A donor with 59 nuclei, in a field

An electron spin 1/2 has H = 200 Sᶻ + Σ A S·I (model values, MHz) with 1 × ⁷⁵As (I = 3/2, A = 60), 4 × ²⁹Si (I = 1/2, A = 50), 6 × ²⁹Si (I = 1/2, A = 24), 24 × ²⁹Si (I = 1/2, A = 10) and 24 × ²⁹Si (I = 1/2, A = 1). Bound the lowest energy E at M = Sᶻ + Σ Iᶻ = −22, 0 and 22.

Bounds are rounded outwards (lower ones down, upper ones up), and the pieces' minima and the coefficients in Hψ/ψ are rounded down. Gains and percentages come from the printed bounds.

A star of bonds has no sign problem, so by Perron–Frobenius each group's total spin K is maximal in the lowest state, K = (3/2, 2, 3, 12, 12). Give each a piece A S·K + βSᶻ − μm, with m = Sᶻ + Kᶻ. These sum to H − μM if Σβ = 200 + 4μ, and then E ≥ μM + the sum of their minima. Their lower Breit–Rabi levels are −A/4 − μm − ½√(A²(K+½)² + 2Aβm + β²), or AK/2 ± β/2 − μm in the stretched states m = ±(K+½). With μ = 0, β = (96, 75, 29, 0, 0) gives E ≥ −108.723 − 102.639 − 59.332 − 65.000 − 6.500 = −342.194 at every M.

Barta's bound is E ≥ min Hψ/ψ for any ψ > 0, with the off-diagonal elements made negative. View a group as 2K qubits with n up, and take ψ = Π zⁿ. To the diagonal energy, flip-flops add −Σ|A|z(2K − n)/2 with the electron up, and −Σ|A|n/(2z) with it down.

M = −22. The basis state Sᶻ = −1/2, Kᶻ = (3/2, 2, −1, −12, −12) gives E ≤ −(200 + 60×3/2 + 50×2 − 24×1 − 10×12 − 1×12)/2 = −117. With μ = −5 the minima are:
  A = 60, β = 20, at m = 0: −15 − ½√(120² + 20²) ≥ −75.828
  A = 50, β = 25, at m = −1/2: −12.5 − 2.5 − ½√(125² − 1250 + 25²) ≥ −76.238
  A = 24, β = 34, at m = −1/2: −6 − 2.5 − ½√(84² − 816 + 34²) ≥ −51.500
  A = 10, β = 93, at m = −17/2: −2.5 − 42.5 − ½√(125² − 15810 + 93²) ≥ −91.000
  A = 1, β = 8, at m = −23/2: −0.25 − 57.5 − ½√(12.5² − 184 + 8²) ≥ −60.761
So E ≥ −75.828 − 76.238 − 51.500 − 91.000 − 60.761 + 110 = −245.327. With z = (1.04, 1.04, 0.505, 0.163, 0.0142), Hψ/ψ is at least:
  electron up, Σn = 8: −350.691 + 61.2n₁ + 51n₂ + 18.06n₃ + 5.815n₄ + 0.507n₅, least at (0, 0, 0, 0, 8): −346.635
  electron down, Σn = 9: 97 − 58.847n₁ − 49.039n₂ − 35.763n₃ − 35.675n₄ − 35.712n₅, least at (3, 4, 2, 0, 0): −347.223
So E ≥ −347.223 by Barta. Diagonalizing 890 states certifies [−192.707, −192.706], with ⟨Kᶻ⟩ ≈ (0.05, −0.03, −0.92, −9.03, −11.97).

M = 0. The basis state Sᶻ = −1/2, Kᶻ = (3/2, 2, 3, 6, −12) gives E ≤ −(200 + 60×3/2 + 50×2 + 24×3 + 10×6 − 1×12)/2 = −255. With μ = −2 the minima are:
  A = 60, β = 57, at m = 1: −15 + 2 − ½√(120² + 6840 + 57²) ≥ −91.245
  A = 50, β = 38, at m = 3/2: −12.5 + 3 − ½√(125² + 5700 + 38²) ≥ −84.948
  A = 24, β = 16, at m = 5/2: −6 + 5 − ½√(84² + 1920 + 16²) ≥ −49.042
  A = 10, β = 67, at m = 11/2: −2.5 + 11 − ½√(125² + 7370 + 67²) ≥ −74.392
  A = 1, β = 14, at m = −25/2 (stretched): 6 − 7 − 25 ≥ −26.000
So E ≥ −91.245 − 84.948 − 49.042 − 74.392 − 26.000 = −325.627. With z = (1.3, 1.3, 1.3, 1.3, 1), Hψ/ψ is at least:
  electron up, Σn = 30: −605.6 + 69n₁ + 57.5n₂ + 27.6n₃ + 11.5n₄ + n₅, least at (0, 0, 0, 6, 24): −512.6
  electron down, Σn = 31: 97 − 53.077n₁ − 44.231n₂ − 21.231n₃ − 8.847n₄ − n₅, least at (3, 4, 6, 18, 0): −525.787
So E ≥ −525.787 by Barta. Diagonalizing 6380 states certifies [−280.38, −280.37], with ⟨Kᶻ⟩ ≈ (1.32, 1.75, 2.51, 6.80, −11.95).

M = 22. The basis state Sᶻ = −1/2, Kᶻ = (3/2, 2, 3, 12, 4) gives E ≤ −(200 + 60×3/2 + 50×2 + 24×3 + 10×12 + 1×4)/2 = −293. With μ = −0.3 the minima are:
  A = 60, β = 88, at m = 1: −15 + 0.3 − ½√(120² + 10560 + 88²) ≥ −105.122
  A = 50, β = 68, at m = 3/2: −12.5 + 0.45 − ½√(125² + 10200 + 68²) ≥ −99.299
  A = 24, β = 23, at m = 5/2: −6 + 0.75 − ½√(84² + 2760 + 23²) ≥ −56.106
  A = 10, β = 7.8, at m = 15/2: −2.5 + 2.25 − ½√(125² + 1170 + 7.8²) ≥ −65.166
  A = 1, β = 12, at m = 9/2: −0.25 + 1.35 − ½√(12.5² + 108 + 12²) ≥ −9.003
So E ≥ −105.122 − 99.299 − 56.106 − 65.166 − 9.003 − 6.6 = −341.296. With z = (2, 2, 4.4, 12, 130), Hψ/ψ is at least:
  electron up, Σn = 52: −3793.8 + 90n₁ + 75n₂ + 64.8n₃ + 65n₄ + 65.5n₅, least at (0, 0, 6, 24, 22): −404
  electron down, Σn = 53: 97 − 45n₁ − 37.5n₂ − 14.728n₃ − 5.417n₄ − 0.504n₅, least at (3, 4, 6, 24, 16): −414.44
So E ≥ −414.44 by Barta. Diagonalizing 890 states certifies [−304.790, −304.789], with ⟨Kᶻ⟩ ≈ (1.49, 1.99, 2.99, 11.97, 4.04).

Each bound's distance from the upper end of E's enclosure, relative to that end's gain below the basis state. The last two bounds optimize a log ψ that is quadratic in the n's:
M | gain | pieces | Barta | quadratic, lower | quadratic, upper
−22 | 75.706 | 70% | 204% | −195.02 (3.1%) | −192.696 (0.013%)
0 | 25.37 | 178% | 967% | −292.03 (46%) | −280.19 (0.71%)
22 | 11.789 | 310% | 930% | −312.20 (63%) | −304.741 (0.41%)